4-state Potts model on the fcc lattice, with J₁, J₃ and J₄

The infinite fcc lattice consists of the integer points (x, y, z) with x + y + z even, with metric R² = x² + y² + z². Each site has one of 4 colours s, and H = Σ J δ(sᵢ, sⱼ), counting each pair once, with couplings labelled by symmetry class.

class | R² | example | pairs per site
1 | 2 | (0,0,0) to (1,1,0) | 6
3 | 6 | (0,0,0) to (2,1,1) | 12
4 | 8 | (0,0,0) to (2,2,0) | 6

Bound the ground-state energy per site, E₀, for (J₁, J₃, J₄) = (4, −1, 1), (10, −1, 1), (10, 3, 4), (−12, 7, −5), (−5, 1, 1) and (−6, 4, 5).

With spatial averages P = ⟨δ(sᵢ, sⱼ)⟩, the energy per site is E = 6J₁P₁ + 12J₃P₃ + 6J₄P₄. An inequality that holds in every state of a small cluster can be averaged over all the cluster's symmetry images. That makes it a linear constraint on these moments in any configuration, periodic or not. Below, a, b, c, … are the values on a cluster's sites, in order, and brackets give the classes of their pairs. Each step adds a constraint that the last optimum violates, and minimizes E again. The steps were picked from a wider search, with the final certificate known.

For (4, −1, 1), E = 24P₁ − 12P₃ + 6P₄. Term by term, E ≥ −12 at the moments (P₁, P₃, P₄) = (0, 1, 0).
On the triangle a (0,0,0), b (2,2,0), c (1,1,2) [ac, bc in class 3; ab in 4], weights 1, 1, −1 give ⟨Σ N²⟩ = 3 − 4P₃ + 2P₄ ≥ 1, or L₁ = 1 − 2P₃ + P₄ ≥ 0. Here N is the total weight of the sites of one colour, and 4 integers with a given sum have the least Σ N² when as equal as possible. It was −1 at the last optimum; now linear programming gives E ≥ −6 at (0, 1, 1).
On the tetrahedron a (0,−1,−1), b (2,0,0), c (1,1,0), d (1,0,1) [bc, bd, cd in 1; ab, ac, ad in 3], weights −1, 1, 1, 1 give ⟨Σ N²⟩ = 4 + 6P₁ − 6P₃ ≥ 1+1, or L₂ = 1 + 3P₁ − 3P₃ ≥ 0. It was −2; now E ≥ −4 at (0, 1/3, 0).
On a (2,0,0), b (1,1,0), c (0,2,0), d (1,0,1), e (0,1,1) [ab, ad, bc, bd, be, ce, de in 1; ae, cd in 3; ac in 4], unit weights give ⟨Σ N²⟩ = 5 + 14P₁ + 4P₃ + 2P₄ ≥ 4+1+1+1, or L₃ = −1 + 7P₁ + 2P₃ + P₄ ≥ 0. It was −1/3; now E ≥ −32/9 at (1/27, 10/27, 0).
On a (0,0,0), b (1,1,0), c (2,2,0), d (2,0,2), e (0,2,2) [ab, bc in 1; bd, be in 3; ac, ad, ae, cd, ce, de in 4], unit weights give ⟨Σ N²⟩ = 5 + 4P₁ + 4P₃ + 12P₄ ≥ 4+1+1+1, or L₄ = −1 + 2P₁ + 2P₃ + 6P₄ ≥ 0. It was −5/27; now E ≥ −17/5 at (1/30, 11/30, 1/30).
On a (2,0,0), b (1,1,0), c (0,2,0), d (1,0,1), e (0,1,1), f (0,0,2) [ab, ad, bc, bd, be, ce, de, df, ef in 1; ae, bf, cd in 3; ac, af, cf in 4], unit weights give ⟨Σ N²⟩ = 6 + 18P₁ + 6P₃ + 6P₄ ≥ 4+4+1+1, or L₅ = −2 + 9P₁ + 3P₃ + 3P₄ ≥ 0. It was −1/2; now E ≥ −3 at (1/12, 5/12, 0).
The certificate is E + 3 = 5L₂ + L₅ + 3P₄, in which no term is negative. From above, a search of periodic cells suggests colour 1 where 2y − z ≡ 0, 3 mod 8; colour 2 for 1, 6; colour 3 for 4, 7; otherwise colour 4 (8-site cell). Per cell 4 of 48, 40 of 96 and 0 of 48 pairs are alike, which matches the optimum, so E₀ = −3.
Relative to the ordering energy (a uniformly random configuration’s energy minus this one’s), 9/2 + 3 = 15/2, the gap went 120%, 40%, 13%, 7.4%, 5.3%, 0, and dropping one constraint reopens it to 40% (L₂) or 5.3% (L₅). For general couplings the multipliers are (J₁ − 6J₃)/2 on L₂, (J₁ + 2J₃)/2 on L₅ and (12J₄ − 3J₁ − 6J₃)/2 on P₄. Varying J₃ alone, the proof holds for −2 ≤ J₃ ≤ 0. Above 0 the structure is beaten by colour 1 where 2x + z ≡ 0 mod 4; colour 2 for 1; colour 3 for 3; otherwise colour 4 (4-site cell), with moments (0, 1/3, 1/3).

For (10, −1, 1), E = 60P₁ − 12P₃ + 6P₄. With L₁ to L₅, E ≥ −2 at (0, 1/3, 1/3).
The certificate is E + 2 = 6L₂ + 2L₅ + 24P₁. Take colour 1 where 2x + z ≡ 0 mod 4; colour 2 for 1; colour 3 for 3; otherwise colour 4 (4-site cell). Per cell 0 of 24, 16 of 48 and 8 of 24 pairs are alike, which matches the optimum, so E₀ = −2.
Relative to the ordering energy, 27/2 + 2 = 31/2, dropping one constraint reopens the gap to 26% (L₂) or 1.3% (L₅). The simpler choice of colour 1 where z ≡ 0 mod 3; colour 2 for 1; otherwise colour 3 (3-site cell) has moments (1/3, 0, 1/3), so the certificate's nonzero terms are L₂ = 2, L₅ = 2 and P₁ = 1/3, and it lies 6·2 + 2·2 + 24·(1/3) = 24 above the lower bound.

For (10, 3, 4), E = 60P₁ + 36P₃ + 24P₄. With L₁ to L₅, E ≥ 55/4 at (3/16, 0, 5/48).
On a (0,0,0), b (2,2,0), c (0,1,1), d (1,2,1), e (2,0,2) [ac, bd, cd in 1; ad, bc, ce, de in 3; ab, ae, be in 4], unit weights give ⟨Σ N²⟩ = 5 + 6P₁ + 8P₃ + 6P₄ ≥ 4+1+1+1, or L₆ = −1 + 3P₁ + 4P₃ + 3P₄ ≥ 0. It was −1/8; now E ≥ 14 at (1/6, 0, 1/6).
On a (0,0,0), b (2,2,0), c (0,1,1), d (1,2,1), e (2,0,2), f (1,1,2) [ac, bd, cd, cf, df, ef in 1; ad, af, bc, bf, ce, de in 3; ab, ae, be in 4], unit weights give ⟨Σ N²⟩ = 6 + 12P₁ + 12P₃ + 6P₄ ≥ 4+4+1+1, or L₇ = −2 + 6P₁ + 6P₃ + 3P₄ ≥ 0. It was −1/2; now E ≥ 16 at (1/15, 1/15, 2/5).
On the centred hexagon a (0,1,−1), b (1,2,−1), c (0,0,0), d (1,1,0), e (2,2,0), f (1,0,1), g (2,1,1) [ab, ac, ad, bd, be, cd, cf, de, df, dg, eg, fg in 1; ae, af, bc, bg, cg, ef in 3; ag, bf, ce in 4], unit weights give ⟨Σ N²⟩ = 7 + 24P₁ + 12P₃ + 6P₄ ≥ 4+4+4+1, or L₈ = −1 + 4P₁ + 2P₃ + P₄ ≥ 0. It was −1/5; now E ≥ 82/5 at (1/6, 2/15, 1/15).
On a (2,0,0), b (1,1,0), c (0,2,0), d (1,0,1), e (0,1,1), f (0,0,2), g (2,2,2) [ab, ad, bc, bd, be, ce, de, df, ef in 1; ae, bf, bg, cd, dg, eg in 3; ac, af, ag, cf, cg, fg in 4], unit weights give ⟨Σ N²⟩ = 7 + 18P₁ + 12P₃ + 12P₄ ≥ 4+4+4+1, or L₉ = −1 + 3P₁ + 2P₃ + 2P₄ ≥ 0. It was −1/10; now E ≥ 17 at (1/6, 1/12, 1/6).
The certificate is E − 17 = L₇ + 9L₈ + 6L₉. Take colour 1 where 3x − z ≡ 0, 1, 7, 10 mod 16; colour 2 for 2, 8, 9, 15; colour 3 for 3, 6, 12, 13; otherwise colour 4 (16-site cell). Per cell 16 of 96, 24 of 192 and 16 of 96 pairs are alike, and the moments are (1/6, 1/8, 1/6), so 17 ≤ E₀ ≤ 37/2. The gap, 1/4 + 9·(1/12) + 6·(1/12) = 3/2, comes from L₇ = 1/4, L₈ = 1/12 and L₉ = 1/12. The search did not close it.
Relative to the ordering energy, 30 − 37/2 = 23/2, the gap went 41%, 39%, 22%, 18%, 13%, and dropping one constraint widens it to 15% (L₇), 22% (L₈) or 18% (L₉). The simpler choice of colour 1 at (0,0,0), (0,2,0); colour 2 at (1,1,0), (1,1,2); colour 3 at (0,0,2), (0,2,2); otherwise colour 4, with periods (2,0,0), (1,3,0), (1,0,3) (9-site cell) has moments (2/9, 0, 2/9), so the certificate's nonzero terms are L₈ = 1/9 and L₉ = 1/9, and it lies 9·(1/9) + 6·(1/9) = 5/3 above the lower bound.

For (−12, 7, −5), E = −72P₁ + 84P₃ − 30P₄. With L₁ to L₉, E ≥ −102 at (1, 0, 1).
On (0,0,0), (1,1,0), (−1,0,1) [ab, ac in 1; bc in 3], weights −1, 1, 1 give ⟨Σ N²⟩ = 3 − 4P₁ + 2P₃ ≥ 1, or L₁₀ = 1 − 2P₁ + P₃ ≥ 0. It was −1; now E ≥ −66 at (1/2, 0, 1).
On (0,0,0), (2,2,0), (1,0,1) [ac in 1; bc in 3; ab in 4], weights −1, 1, 1 give ⟨Σ N²⟩ = 3 − 2P₁ + 2P₃ − 2P₄ ≥ 1, or L₁₁ = 1 − P₁ + P₃ − P₄ ≥ 0. It was −1/2; now E ≥ −51 at (1/2, 0, 1/2).
On a (0,1,−1), b (0,0,0), c (2,2,0), d (1,0,1) [ab, bd in 1; ac, ad, cd in 3; bc in 4], weights 1, −1, 1, 1 give ⟨Σ N²⟩ = 4 − 4P₁ + 6P₃ − 2P₄ ≥ 1+1, or L₁₂ = 1 − 2P₁ + 3P₃ − P₄ ≥ 0. It was −1/2; now E ≥ −40 at (2/3, 1/3, 2/3).
On a (0,1,−1), b (0,0,0), c (2,0,0), d (0,2,0), e (2,1,1) [ab, ad, ce in 1; bc, bd in a further class 2, with R² = 4; ac, be, de in 3; ae, cd in 4], weights −1, 1, −1, 1, 1 give ⟨Σ N²⟩ = 5 − 6P₁ + 6P₃ − 4P₄ ≥ 1, or L₁₃ = 2 − 3P₁ + 3P₃ − 2P₄ ≥ 0. It was −1/3; now E ≥ −192/5 at (3/5, 1/5, 2/5).
On the centred triangle a (0,1,−1), b (−1,−1,0), c (0,0,0), d (1,0,1) [ac, bc, cd in 1; ab, ad, bd in 3], weights 1, 1, −1, 1 give ⟨Σ N²⟩ = 4 − 6P₁ + 6P₃ ≥ 1+1, or L₁₄ = 1 − 3P₁ + 3P₃ ≥ 0. It was −1/5; now E ≥ −37 at (1/2, 1/6, 1/2).
On the sites of L₈, weights −1, 1, 1, 1, −1, −1, 1 give ⟨Σ N²⟩ = 7 − 12P₁ + 12P₃ − 6P₄ ≥ 1, or L₁₅ = 1 − 2P₁ + 2P₃ − P₄ ≥ 0. It was −1/6; now E ≥ −34 at (1/3, 0, 1/3).
The certificate is E + 34 = 4L₁₄ + 30L₁₅ + 12P₃. Take colour 1 where z ≡ 0 mod 3; colour 2 for 1; otherwise colour 3 (3-site cell). Per cell 6 of 18, 0 of 36 and 6 of 18 pairs are alike, which matches the optimum, so E₀ = −34.
Relative to the ordering energy, −9/2 + 34 = 59/2, the gap went 231%, 108%, 58%, 20%, 15%, 10%, 0, and dropping one constraint reopens it to 6.8% (L₁₄) or 10% (L₁₅). As P₄ = 1/3 + (2/3)L₁₄ − L₁₅, any configuration within ε of E₀ has 1/3 − (1/30)ε ≤ P₄ ≤ 1/3 + (1/6)ε.

For (−5, 1, 1), E = −30P₁ + 12P₃ + 6P₄. With L₁ to L₁₅, E ≥ −33/2 at (3/4, 1/2, 0).
On (0,0,0), (1,1,0), (2,2,0) [ab, bc in 1; ac in 4], weights 1, −1, 1 give ⟨Σ N²⟩ = 3 − 4P₁ + 2P₄ ≥ 1, or L₁₆ = 1 − 2P₁ + P₄ ≥ 0. It was −1/2; now E ≥ −14 at (2/3, 1/3, 1/3).
The certificate is E + 14 = 6L₁₀ + 2L₁₄ + 6L₁₆. Take colour 1 where z ≡ 0, 1 mod 4; otherwise colour 2 (4-site cell). Per cell 16 of 24, 16 of 48 and 8 of 24 pairs are alike, which matches the optimum, so E₀ = −14.
Relative to the ordering energy, −3 + 14 = 11, the gap went 23%, 0, and dropping one constraint reopens it to 9.1% (L₁₄) or 23% (L₁₆). Dropping just L₁₀ costs nothing. For general couplings the multipliers are −6J₁ − 12J₃ − 12J₄ on L₁₀, 2J₁ + 8J₃ + 4J₄ on L₁₄ and 6J₄ on L₁₆. Varying J₄ alone, the proof holds for 1/2 ≤ J₄ ≤ 3/2. Below 1/2 the structure is beaten by colour 1 everywhere, with moments (1, 1, 1).

For (−6, 4, 5), E = −36P₁ + 48P₃ + 30P₄. With L₁ to L₁₆, E ≥ −11 at (5/12, 1/12, 0).
The certificate is E + 11 = 3L₄ + 14L₁₄ + 12P₄. Take colour 1 at (0,0,0), (1,3,0), (1,0,1), (0,3,1); colour 2 at (0,0,2), (1,3,2), (1,0,3), (0,3,3); colour 3 at (0,1,1), (1,2,1), (1,1,2), (0,2,2); otherwise colour 4, with periods (2,0,0), (0,4,0), (0,0,4) (16-site cell). Per cell 40 of 96, 16 of 192 and 0 of 96 pairs are alike, which matches the optimum, so E₀ = −11.
Relative to the ordering energy, 21/2 + 11 = 43/2, dropping one constraint reopens the gap to 4.7% (L₄) or 33% (L₁₄). For general couplings the multipliers are (3J₁ + 6J₃)/2 on L₄, 2J₃ − J₁ on L₁₄ and 6J₄ − 9J₁ − 18J₃ on P₄. Varying J₃ alone, the proof holds for 3 ≤ J₃ ≤ 14/3.

The searches whose results were kept took 1 s.